Raising a 2-RDM bound without knowing the answer: 4 electrons in 5 orbitals of GeS at 2.90 Å

GeS, with its nuclei 2.90 Å apart along z. We keep 4 electrons in 5 atom-centred combinations of RHF/def2-TZVP orbitals, and freeze the other 44. They are 1 = sp(Ge→S), 2 = p(S→Ge), 3 = px(S), 4 = px(Ge), 5 = py(Ge).

H = Σ h_pq E_pq + ½ Σ (pq|rs)(E_pq E_rs − δ_qr E_ps), where E_pq = a_p†a_q + b_p†b_q, and a and b annihilate up and down electrons. Our bounds are for this finite model, defined by these rounded integrals, with h_pq = h_qp, (pq|rs) = (qp|rs) = (rs|pq) and all others zero. All energies are in millihartree.
h11 = −1059, h22 = −1388, h33 = −1305, h44 = −924, h55 = −948, h12 = −118, h34 = −25
(11|11) = 394, (11|22) = 240, (11|33) = 206, (11|44) = 328, (11|55) = 320, (22|22) = 500, (22|33) = 419, (22|44) = 187, (22|55) = 202, (33|33) = 450, (33|44) = 171, (33|55) = 185, (44|44) = 361, (44|55) = 311, (55|55) = 342
(12|12) = 7, (13|13) = 2, (14|14) = 26, (15|15) = 23, (23|23) = 29, (24|24) = 1, (25|25) = 2, (34|34) = 1, (35|35) = 2, (45|45) = 20
(11|12) = 13, (11|34) = 1, (22|12) = 7, (22|34) = 1, (33|34) = −1, (44|12) = 3, (44|34) = −4, (55|12) = 2, (55|34) = −3
(12|34) = 2, (13|14) = 3, (13|23) = 1, (13|24) = 1, (14|23) = 5, (15|25) = −1, (23|24) = 1, (35|45) = −1

We want a good lower bound on the energy E of the lowest singlet, and will compare with a trial state only at the end. The variational 2-RDM (two-electron reduced density matrix) lower bound, or bootstrap, is a semidefinite program. Its unknowns are the one- and two-body moments (expectation values), and it minimizes ⟨H⟩ under conditions that the true state meets. The moments that it finds, the minimizer, need not be those of any state. They can be taken real, and averaged over spin rotations and the changes of orbitals' signs that leave H unchanged. We start with the sum rules ⟨N⟩ = 4, ⟨E_pq N⟩ = 4⟨E_pq⟩ and ⟨S²⟩ = 0, and with ⟨O†O⟩ ≥ 0 for every O that removes two electrons (the P condition), adds two (Q) or moves one (G). At each step we try further conditions, going on to larger ones, up to a limit, if none gains much. We shortlist them by their results, and from that list keep the cheapest that gains at least three quarters as much as the best.

For orbital 1, say, α1 = a1†a1, β1 = b1†b1, α1′ = 1 − α1, n1 = E11, q1 = n1 − 1, S1 is its spin, and s1 and d1 project on single and double occupation. Numbers are computed in floating point unless they are called proved. Proved bounds are rounded outwards. Unproved energies and gains can be off by 1 in their last digit, as we round them so that they add up. Working uses the printed numbers, an expectation value given without working uses the unrounded moments, and a 0 may be a small number rounded.

Step 1. P, Q and G give −3352.331. We show a few of the moments, rounded, in units of 10⁻⁴.
moment | meaning | minimizer
q2 | excess electrons in p(S→Ge) | 2502
q1 | excess electrons in sp(Ge→S) | −2501
q4 | excess electrons in px(Ge) | −2194
q1q2 | excess electrons in sp(Ge→S) times excess electrons in p(S→Ge) | −3884
q3q4 | excess electrons in px(S) times excess electrons in px(Ge) | −2413
q2q3 | excess electrons in p(S→Ge) times excess electrons in px(S) | −606
S3·S4 | spin correlation of px(S) and px(Ge) | −5596
S1·S2 | spin correlation of sp(Ge→S) and p(S→Ge) | −4504
S2·S4 | spin correlation of p(S→Ge) and px(Ge) | −617
E21E43 | electrons from sp(Ge→S) to p(S→Ge) and from px(S) to px(Ge) | 9178
E21 | an electron from sp(Ge→S) to p(S→Ge) | 8395
E43 | an electron from px(S) to px(Ge) | 6543

Erdahl's T1 condition is ⟨O†O + OO†⟩ ≥ 0 for any sum O of products of three annihilators. The three-body terms cancel. T2 is like T1, but for products of a creator followed by two annihilators. The negative eigenvalues of the whole T1 matrix, over spin orbitals, add up to −945 in those units, with most weight on products of the orbitals 133 (12%), 244 (11%), 134 (8%) and 123 (8%). Those of T2 add up to −6345, led by 4†13 (6%), 3†24 (6%), 4†34 (4%) and 4†12 (4%).

To find the numbered tests, we scan thousands of simple inequalities at the minimizer, and pick a few that it breaks, favouring short ones with a large estimated gain.

(1) This tests the amplitude for moving two electrons from sp(Ge→S) and p(S→Ge) to px(S) with the T1 operators u = a3b3a4, v = a1a2b4 and w = a1b2a4, writing (u,v) for ⟨u†v + vu†⟩.
(u,u) = ⟨α3β3α4 + α3′β3′α4′⟩ = ⟨1 − α3 − β3 − α4 + α3β3 + α3α4 + β3α4⟩ = 10000 − 6084 − 6084 − 3903 + 2289 + 25 + 3756 = −1, which is already impossible
(v,v) = ⟨α1α2β4 + α1′α2′β4′⟩ = ⟨1 − α1 − α2 − β4 + α1α2 + α1β4 + α2β4⟩ = 10000 − 3749 − 6251 − 3903 + 28 + 1000 + 2934 = 59
(w,w) = ⟨α1β2α4 + α1′β2′α4′⟩ = ⟨1 − α1 − β2 − α4 + α1β2 + α1α4 + β2α4⟩ = 10000 − 3749 − 6251 − 3903 + 3030 + 1355 + 2934 = 3416
(u,v) = 0
(u,w) = ⟨a3†b3†b2a1⟩ = 128
(v,w) = ⟨−a2†b4†b2a4⟩ = −411
For O = 8u − 6v − w, (O,O) = 64(−1) + 36(59) + 3416 − 96(0) − 16(128) + 12(−411) = −1504, which is impossible.

Braces limit O to some orbitals. Three sets in braces give the orbitals for each of O's three factors. Doublet or quartet limits O to that spin. We can ask that a few orbitals have a positive reduced density matrix, with only the electron numbers and spins that the other orbitals can complete. Its higher moments are new unknowns, shared with any other condition on those orbitals.
A condition's cost is its number of Lagrange multipliers: one for an equation or inequality, and r(r + 1)/2 for each spin block with r rows, which makes 1000 for P, Q and G. Its least eigenvalue is that of its matrix at the current minimizer, in the moments' units, with a row for each distinct product of operators. Its gain is the rise in the bound when we add it and solve again. A density matrix has a row for each allowed state. Higher moments are chosen to make the least eigenvalue as large as possible, even where kept conditions share them.
To search for good orbitals for a type of condition, we estimate the gains of many choices, solve with up to three of the most promising, and list the best. Other candidates may just take the orbitals of a numbered test. In all we solve with 11 conditions, and list 5.
condition | cost | least eigenvalue | gain
(1) alone | 1 | – | 0.120
T1 on {3,4} | 3 | −5.7 | 0.011
T2 on {3,4}†{1}{2} | 13 | −9.4 | 0.029
density matrix of {3,5} | 15 | −0.76 | 0.008
quartet T2 on {1,3,4}†{1,4}{2,4} | 45 | −61 | 0.451
We keep quartet T2 on {1,3,4}†{1,4}{2,4}, and the bound rises to −3351.880.

Step 2. From here on we mostly pick moments that have changed a lot, or that a test below depends on.
moment | meaning | last minimizer | minimizer
s3 | px(S) singly occupied | 7590 | 7426
s4 | px(Ge) singly occupied | 7573 | 7446
E43 | an electron from px(S) to px(Ge) | 6543 | 6627
E31E32 | electrons from sp(Ge→S) to px(S) and from p(S→Ge) to px(S) | 256 | 366
E31E41 | electrons from sp(Ge→S) to px(S) and from sp(Ge→S) to px(Ge) | −285 | −426

The negative eigenvalues of T1 add up to −860, led by 133 (10%), 244 (10%), 234 (10%) and 123 (10%). Those of T2 add up to −5379, led by 4†13 (6%), 3†24 (5%), 4†12 (5%) and 2†34 (5%).

(2) This tests the amplitude for moving two electrons from sp(Ge→S) to px(S) and px(Ge) with the T2 operators u = b4†a1a2, v = b1†a2a3 and w = b2†a1a3.
(u,u) = ⟨α1α2β4′ + α1′α2′β4⟩ = ⟨β4 + α1α2 − α1β4 − α2β4⟩ = 3849 + 35 − 991 − 2889 = 4
(v,v) = ⟨β1′α2α3 + β1α2′α3′⟩ = ⟨β1 − β1α2 − β1α3 + α2α3⟩ = 3777 − 3026 − 2806 + 3685 = 1630
(w,w) = ⟨α1β2′α3 + α1′β2α3′⟩ = ⟨β2 − α1β2 + α1α3 − β2α3⟩ = 6222 − 3026 + 2417 − 3340 = 2273
(u,v) = ⟨a3†b4†b1a1⟩ = −213
(u,w) = ⟨−a3†b4†b2a2⟩ = 23
(v,w) = ⟨−a2†b2†b1a1⟩ = −1051
For O = 14u + 2v + w, (O,O) = 196(4) + 4(1630) + 2273 + 56(−213) + 28(23) + 4(−1051) = −5911, which is impossible.

(3) This tests the amplitude for moving two electrons from sp(Ge→S) and p(S→Ge) to px(S) with the T1 operators u = a1b1a2, v = b2a3a4 and w = a1a3b3.
(u,u) = ⟨α1β1α2 + α1′β1′α2′⟩ = ⟨1 − α1 − β1 − α2 + α1β1 + α1α2 + β1α2⟩ = 17
(v,v) = ⟨β2α3α4 + β2′α3′α4′⟩ = ⟨1 − β2 − α3 − α4 + β2α3 + β2α4 + α3α4⟩ = 43
(w,w) = ⟨α1α3β3 + α1′α3′β3′⟩ = ⟨1 − α1 − α3 − β3 + α1α3 + α1β3 + α3β3⟩ = 1594
(u,v) = 0
(u,w) = ⟨−a3†b3†b1a2⟩ = −183
(v,w) = ⟨−a4†b2†b3a1⟩ = −191
For O = 7u + 4v + w, (O,O) = 49(17) + 16(43) + 1594 + 56(0) + 14(−183) + 8(−191) = −975, which is impossible.

A triangle inequality says that the probabilities of an occupation pattern on three spin orbitals and of its opposite have a nonnegative sum.
We solve with 13 conditions, and list 7.
condition | cost | least eigenvalue | gain
quartet T2 on {1,2} | 3 | 35 | 0.000
(2) with any coefficients | 6 | −31 | 0.218
T2 on {1}†{3,4}{3,4} | 11 | −36 | 0.072
T1 on {1,2,3} | 37 | −33 | 0.148
quartet T2 on {3,4}†{1,3,4}{2,3,4} | 78 | −76 | 0.498
T1 on {1,3}{1,4}{2,3} | 88 | −24 | 0.203
all triangle inequalities | 240 | 0 | 0.000
We keep quartet T2 on {3,4}†{1,3,4}{2,3,4}, and the bound rises to −3351.382.

Step 3.
moment | meaning | last minimizer | minimizer
n5 | electrons in py(Ge) | 27 | 83
S2·S4 | spin correlation of p(S→Ge) and px(Ge) | −581 | −628
S3·S5 | spin correlation of px(S) and py(Ge) | 0 | −62
E21 | an electron from sp(Ge→S) to p(S→Ge) | 8402 | 8419
E31E42 | electrons from sp(Ge→S) to px(S) and from p(S→Ge) to px(Ge) | 439 | 303

The negative eigenvalues of T1 add up to −606, led by 122 (13%), 123 (12%), 112 (11%) and 344 (8%). Those of T2 add up to −3836, led by 4†12 (7%), 3†12 (5%), 2†34 (5%) and 1†34 (4%).

(4) This tests the amplitude for moving two electrons from sp(Ge→S) to px(S) and px(Ge) with the T2 operators u = b4†a1a2, v = b4†a3a4, w = b1†a2a3 and x = b2†a1a3.
(u,u) = ⟨α1α2β4′ + α1′α2′β4⟩ = ⟨β4 + α1α2 − α1β4 − α2β4⟩ = 6
(v,v) = ⟨α3α4β4′ + α3′α4′β4⟩ = ⟨β4 + α3α4 − α3β4 − α4β4⟩ = 70
(w,w) = ⟨β1′α2α3 + β1α2′α3′⟩ = ⟨β1 − β1α2 − β1α3 + α2α3⟩ = 1654
(x,x) = ⟨α1β2′α3 + α1′β2α3′⟩ = ⟨β2 − α1β2 + α1α3 − β2α3⟩ = 2273
(u,v) = ⟨a3†a4†a2a1⟩ = 16
(u,w) = ⟨a3†b4†b1a1⟩ = −187
(u,x) = ⟨−a3†b4†b2a2⟩ = 23
(v,w) = ⟨a2†b4†b1a4⟩ = −158
(v,x) = ⟨a4†b2†b4a1⟩ = −158
(w,x) = ⟨−a2†b2†b1a1⟩ = −1048
For O = 14u + 6v + 3w + 2x, (O,O) = 196(6) + 36(70) + 9(1654) + 4(2273) + 168(16) + 84(−187) + 56(23) + 36(−158) + 24(−158) + 12(−1048) = −6114, which is impossible.

We solve with 12 conditions, and list 6.
condition | cost | least eigenvalue | gain
(4) with any coefficients | 10 | −27 | 0.166
quartet T2 on {1,2,3} | 45 | −14 | 0.080
T2 on {1,3,4}†{2}{1,2,4} | 141 | −30 | 0.130
quartet T2 on {1,2,4}†{1,2,4}{2,3,4} | 171 | −85 | 0.379
T1 on {1,2,3,4} | 220 | −81 | 0.529
all triangle inequalities | 240 | −6.5 | 0.004
We keep T1 on {1,2,3,4}, and the bound rises to −3350.853.

Step 4.
moment | meaning | last minimizer | minimizer
d5 | py(Ge) doubly occupied | 7 | 8
n5 | electrons in py(Ge) | 83 | 43
S3·S5 | spin correlation of px(S) and py(Ge) | −62 | −30
E21 | an electron from sp(Ge→S) to p(S→Ge) | 8419 | 8424
E43 | an electron from px(S) to px(Ge) | 6472 | 6528

The negative eigenvalues of T1 add up to −17, led by 122 (40%), 335 (25%), 123 (8%) and 112 (4%). Those of T2 add up to −990, led by 1†12 (9%), 4†14 (9%), 4†34 (9%) and 4†24 (9%).

(5) X = β3 + β5 − α5 takes integer values, so X(X − 1) ≥ 0.
⟨½X(X − 1)⟩ = ⟨α5 − β3α5 + β3β5 − α5β5⟩ = 22 − 20 + 0 − 8 = −6, which is impossible.

We solve with 11 conditions, and list 6.
condition | cost | least eigenvalue | gain
density matrix of {3,5} | 15 | −1.5 | 0.031
T1 on {1,2,3} | 37 | 0 | 0.000
density matrices of all pairs | 150 | −1.5 | 0.031
quartet T2 on {1,2,4}†{1,2,4}{2,3,4} | 171 | −5.0 | 0.076
quartet T2 on {1,2,3,4} | 300 | −7.6 | 0.101
density matrix of {1,2,3,4} | 475 | −8.2 | 4.049
We keep the density matrix of {1,2,3,4}, and the bound rises to −3346.804.

Step 5.
moment | meaning | last minimizer | minimizer
q1q3 | excess electrons in sp(Ge→S) times excess electrons in px(S) | 595 | 406
S1·S2 | spin correlation of sp(Ge→S) and p(S→Ge) | −4437 | −4298
S3·S5 | spin correlation of px(S) and py(Ge) | −30 | 0
E21 | an electron from sp(Ge→S) to p(S→Ge) | 8424 | 8686
E43 | an electron from px(S) to px(Ge) | 6528 | 6640

The negative eigenvalues of T1 add up to −5, led by 122 (31%), 133 (24%), 334 (12%) and 123 (8%). Those of T2 add up to −6, led by 4†12 (7%), 2†33 (7%), 5†25 (6%) and 2†22 (6%).

We solve with 5 conditions, and list 3.
condition | cost | least eigenvalue | gain
quartet T2 on {1,2,3,4} | 300 | 0 | 0.000
density matrices of {1,2,5}, {1,3,5}, {1,4,5} and {2,3,5} | 364 | −0.05 | 0.020
all of T1 | 875 | −1.8 | 0.013
The last addition has cut the gain of quartet T2 on {1,2,3,4} from 0.101 to 0.000. We keep the density matrices of {1,2,5}, {1,3,5}, {1,4,5} and {2,3,5}, and the bound rises to −3346.784.

We stop here, as the conditions' gains have become small next to their total so far.

How much is still missing? The bound has risen by 5.547, while the sum of T2's negative eigenvalues, in units of 10⁻⁴, has gone from −6345 to −3. But that sum can't see what T2 itself misses, so a small one doesn't mean a small gap. To know, we need an upper bound.
A configuration lists the number of electrons in each orbital. The upper bound comes from a trial state, here the lowest singlet eigenvector, at −3346.774. Its main configurations, with their weights rounded down, are 11110 42.3%, 02110 29.5%, 11200 16.2%, 20200 5.5%, 20110 2.5%, 02200 2.2%. So the gap was 5.557 and is now 0.010, with over 99% of it closed.

T2′ extends T2 by letting each of its two squares add its own single annihilators, on any of the same orbitals, to O.
These five additions cost 1182. Leaving out each addition in turn would lose 0.000, 0.000, 0.000, 4.008 and 0.020. So T1 on {1,2,3,4}, for one, could now be dropped. For comparison, P, Q and G would leave 4.041 with all of T1 at a cost of 875, or 1.308 with all of T2′ at a cost of 10455.

For the conditions that we kept, the Lagrange multipliers write H as a constant plus terms with nonnegative expectation values (a sum-of-squares certificate, too long to print). Rounding them and the trial state, checking in exact arithmetic and rounding the result outwards proves −3346.784 ≤ E ≤ −3346.774.
Evaluating the certificate in the trial state shows where the remaining gap is, rounded so as to add up: 0.001 in P, 0.006 in the density matrix of {1,2,3,4} and 0.003 in the density matrices of {1,2,5}, {1,3,5}, {1,4,5} and {2,3,5}. The other conditions have under 0.001 each.